Moment hierarchy for the transverse-field Ising antiferromagnet on the pendant-spin hexaboride net, J = (1, 1, 1), h = 1.2

Spins 1/2 with Pauli matrices X, Y, Z sit on the infinite hexaboride net with one extra site hanging from every site. Its 3D cell has twelve sites (A1 to A6, B1 to B6), and A5(1,0,0) is A5 shifted by (1,0,0) cells. Each cell's 21 bonds form three symmetry classes:
class 1, J₁ = 1: A1–A2, A1–A3, A1–A4, A1–A6, A2–A3, A2–A4, A2–A5, A3–A5, A3–A6, A4–A5, A4–A6, A5–A6 (making octahedra)
class 2, J₂ = 1: A1–A5(1,0,0), A2–A6(0,−1,0), A3–A4(0,0,−1) (making dimers)
class 3, J₃ = 1: A1–B1, A2–B2, A3–B6, A4–B5, A5–B4, A6–B3 (to the pendant sites, making dimers)
H = Σ J ZᵢZⱼ − h Σ Xᵢ counts each bond once, with h = 1.2. Bound the ground-state energy per site, e.

Bounds and proved ranges are rounded outwards (lower ends down, upper ends up). Gaps and percentages come from the printed numbers.

Let z₁, z₂, z₃ be the means of ⟨ZZ⟩ over each class and x(A), x(B) those of ⟨X⟩ over each letter's sites. Then e = z₁ + 0.25 z₂ + 0.5 z₃ − 0.6 x(A) − 0.6 x(B). A site's X term anticommutes with its half of its bonds, of norm 3 at an A site and 0.5 at a B site. Their squares add, so e ≥ −(1/2)√(1.2² + 3²) − (1/2)√(1.2² + 0.5²) ≥ −2.2656.

Any state bounds e from above. These repeat a unit along the given cell vectors, perhaps with commuting or disjoint gates on top, so that interval arithmetic can evaluate them on the infinite lattice.
optimized unit | repeated by | e ≤
24 unentangled spins | (1,1,0) (1,0,1) (0,1,1) | −1.5158
24 spins with 42 commuting gates exp(−iθSᶻSᶻ), one a bond, in local axes | (1,1,0) (1,0,1) (0,1,1) | −1.5445
two 12-site clusters | (1,1,0) (1,0,1) (0,1,1) | −1.5427
two 12-site clusters joined by six 4-site gates | (1,0,0) (0,1,1) (0,1,−1) | −1.5545

The matrix ⟨P†Q⟩ over any list of operators is positive semidefinite in every state. A ground state averaged over symmetries keeps its energy, so entries can be equated under translations and 48 point operations, and many vanish or coincide by spin symmetries and time reversal. Optimizing over the remaining entries, or moments, is a semidefinite program, whose dual certificate is verified in interval arithmetic. Lists are centred on A1 and B1, with 1 included, and reach is the sum of an operator's sites' distances from the centre, in bonds. For example, with A1, A2, A5(1,0,0), B1 as sites 0 to 3, the matrix's real part includes
P \ Q | Z₀ | Z₁ | Z₂ | Z₃ | iY₀
Z₀ | 1 | z₁ | z₂ | z₃ | x(A)
Z₁ | z₁ | 1 | ⟨Z₁Z₂⟩ | ⟨Z₁Z₃⟩ | 0
Z₂ | z₂ | ⟨Z₁Z₂⟩ | 1 | ⟨Z₂Z₃⟩ | 0
Z₃ | z₃ | ⟨Z₁Z₃⟩ | ⟨Z₂Z₃⟩ | 1 | 0
iY₀ | x(A) | 0 | 0 | 0 | 1

rung | operators added (how many at each centre) | moments | e ≥ | relative gap to −1.5545 | uncertified z₁, z₂, z₃, x(A), x(B) | seconds
1 | X, Y, Z to reach 1 (21+6); H's own bond strings to reach 1 (6+1) | 31 | −1.6912 | 8.8% | −0.42, −0.82, −0.60, 0.49, 0.80 | <0.1
2 | X, Y, Z to reach 2 (63+21); H's own bond strings to reach 2 (10+1) | 123 | −1.6409 | 5.6% | −0.33, −0.69, −0.55, 0.60, 0.83 | <0.1
3 | other Pauli strings on bonds to reach 2 (80+8) | 299 | −1.5922 | 2.4% | −0.31, −0.68, −0.53, 0.58, 0.84 | 0.1
4 | products of spins two steps apart to reach 2 (225+45) | 1252 | −1.5797 | 1.6% | −0.30, −0.67, −0.52, 0.58, 0.84 | 1
5 | X, Y, Z to reach 3 (156+63); H's own bond strings to reach 4 (31+10); three-spin products to reach 2 (405+0) | 4287 | −1.5719 | 1.1% | −0.30, −0.68, −0.52, 0.57, 0.84 | 27
Three-spin products live on connected triples.

Starting from rung 4's −1.5797, each group of operators is either dropped or extended by one shell, and the extensions' gains were used to choose rung 5:
operators | e ≥ if dropped | next reach (how many) | moments | e ≥ if extended
X, Y, Z | −1.5821 | 3 (156+63) | 2178 | −1.5770
H's own bond strings | −1.6406 | 3 (27+6) | 1428 | −1.5792
other Pauli strings on bonds | −1.5943 | 3 (216+48) | 2424 | −1.5768
products of spins two steps apart | −1.5922 | 3 (369+45) | 1856 | −1.5786
three-spin products | absent | 2 (405+0) | 1433 | −1.5768
Dropping H's own bond strings costs most, 0.0609 or 242% of that rung's gap.

Rung 5 raises the −2.2656 found by hand to −1.5719, with a separate certificate that isn't printed. So −1.5719 ≤ e ≤ −1.5545, which is 0.0387 to 0.0561 below the unentangled state's −1.5158. Diagonalizing 12 sites with periods (1,0,0) (0,1,0) (0,0,1) gives an uncertified −1.4102, which the upper bound rules out for the infinite lattice. Minimizing and maximizing a mean under rung 4 and e ≤ −1.5545 bounds it too.
symmetry-averaged mean | rung 5, uncertified | best trial state | proved range
z₁ | −0.299 | −0.297 | −0.331 to −0.235
z₂ | −0.678 | −0.674 | −0.850 to −0.435
z₃ | −0.517 | −0.518 | not run
x(A) | 0.566 | 0.546 | not run
x(B) | 0.842 | 0.838 | 0.686 to 0.947
ZZ on A1–B4(1,0,0) (2 steps) | 0.426 | not run | 0.180 to 0.636
ZZ on A1–A5 (2 steps) | 0.569 | not run | 0.298 to 0.810
ZZ on A1–B4 (3 steps) | −0.367 | not run | −0.628 to −0.082
ZZ on A1–B2(1,0,0) (3 steps) | −0.179 | not run | not run
ZZ on A1–A5(1,1,0) (4 steps) | 0.167 | not run | not run

At other values of h, rung 4 and a state with commuting gates, its repeating unit and angles chosen afresh for each row, give these bounds, beside some of the rung's uncertified means:
h | e ≥ | e ≤ | relative gap | x(A) | x(B) | ZZ on A1–B4(1,0,0)
0.45 | −1.1585 | −1.1534 | 0.44% | 0.23 | 0.46 | 0.86
0.7 | −1.2674 | −1.2509 | 1.3% | 0.38 | 0.65 | 0.69
0.95 | −1.4117 | −1.3840 | 2.0% | 0.49 | 0.77 | 0.54
1.45 | −1.7649 | −1.7263 | 2.2% | 0.65 | 0.89 | 0.33
1.7 | −1.9639 | −1.9225 | 2.2% | 0.72 | 0.92 | 0.25
2.2 | −2.3943 | −2.3541 | 1.7% | 0.83 | 0.96 | 0.14